Diamagnetism and the Landau bound combined

(a) A particle in the plane has H = Π² + V, where Π = p − A and ħ = 2m = 1. The field curl A is B = 3r + 6, and V = r². Enclose its lowest energy E₀ over all angular momenta.
(b) As in (a), with B = 9r/2 + 6.

Bounds are rounded outwards (lower ones down, upper ones up). Gaps and percentages come from the rounded numbers as printed.

(a) As [Π₁, Π₂] = iB, Π² − B is a square. By the diamagnetic inequality also Π² ≥ div W − W² for any radial field W, with div W = W′ + W/r. Mixing them in shares θ and 1 − θ gives H ≥ U = V + θB + (1 − θ)(div W − W²).

θ = 1 has U = r² + 3r + 6, and so E₀ ≥ 6.

θ = 0 with W = r has
  U = r² + (2 − r²) = 2
so E₀ ≥ 2.

θ = 9/10 with W = 3r + 1 has
  U = r² + (9/10)(3r + 6) + (1/10)(−9r² − 6r + 5 + 1/r) = r²/10 + 21r/10 + 59/10 + 1/(10r)
  r(U − 34/5) = r³/10 + 21r²/10 − 9r/10 + 1/10 = (81/40)(r − 2/9)² + r³/10 + 3r²/40 ≥ 0
so E₀ ≥ 34/5 = 6.8.

Upper bound. Take A azimuthal, of size r² + 3r. Radial states see the potential r⁴ + 6r³ + 10r². The state ψ = e^(−a²r²/2) has ⟨rⁿ⁺²⟩/⟨rⁿ⟩ = (n + 2)/(2a²) and ⟨r⟩ = √π/(2a), and kinetic energy a². So ⟨H⟩ = a² + 2/a⁴ + 9√π/(2a³) + 10/a², which has a minimum near a = 2.03, and a = 2 gives E₀ ≤ 4 + 1/8 + 9√π/16 + 5/2 = 53/8 + 9√π/16 < 7.6221.

So 6.8000 ≤ E₀ ≤ 7.6221, a gap of 11% of ⟨Π²⟩ (7.37). Numerically (uncertified) E₀ ≈ 7.61230. On the same scale the lower bounds 6.0000, 2.0000 and 6.8000 miss it by 22%, 76% and 11%, and the upper by 0.13%.

(b) θ = 1 has U = r² + 9r/2 + 6, and so E₀ ≥ 6.

θ = 0 with W = r has
  U = r² + (2 − r²) = 2
so E₀ ≥ 2.

θ = 9/10 with W = 3r + 2 has
  U = r² + (9/10)(9r/2 + 6) + (1/10)(−9r² − 12r + 2 + 2/r) = r²/10 + 57r/20 + 28/5 + 1/(5r)
  r(U − 71/10) = r³/10 + 57r²/20 − 3r/2 + 1/5 = (45/16)(r − 4/15)² + r³/10 + 3r²/80 ≥ 0
so E₀ ≥ 71/10 = 7.1.

Upper bound. Take A azimuthal, of size 3r²/2 + 3r. Radial states see the potential 9r⁴/4 + 9r³ + 10r². The state ψ = e^(−a²r²/2) has ⟨rⁿ⁺²⟩/⟨rⁿ⟩ = (n + 2)/(2a²) and ⟨r⟩ = √π/(2a), and kinetic energy a². So ⟨H⟩ = a² + 9/(2a⁴) + 27√π/(4a³) + 10/a², which has a minimum near a = 2.13, and a = 11/5 gives E₀ ≤ 121/25 + 5625/29282 + 3375√π/5324 + 250/121 < 8.222.

So 7.100 ≤ E₀ ≤ 8.222, a gap of 14% of ⟨Π²⟩ (7.96). Numerically (uncertified) E₀ ≈ 8.1859. On the same scale the lower bounds 6.000, 2.000 and 7.100 miss it by 27%, 78% and 14%, and the upper by 0.45%.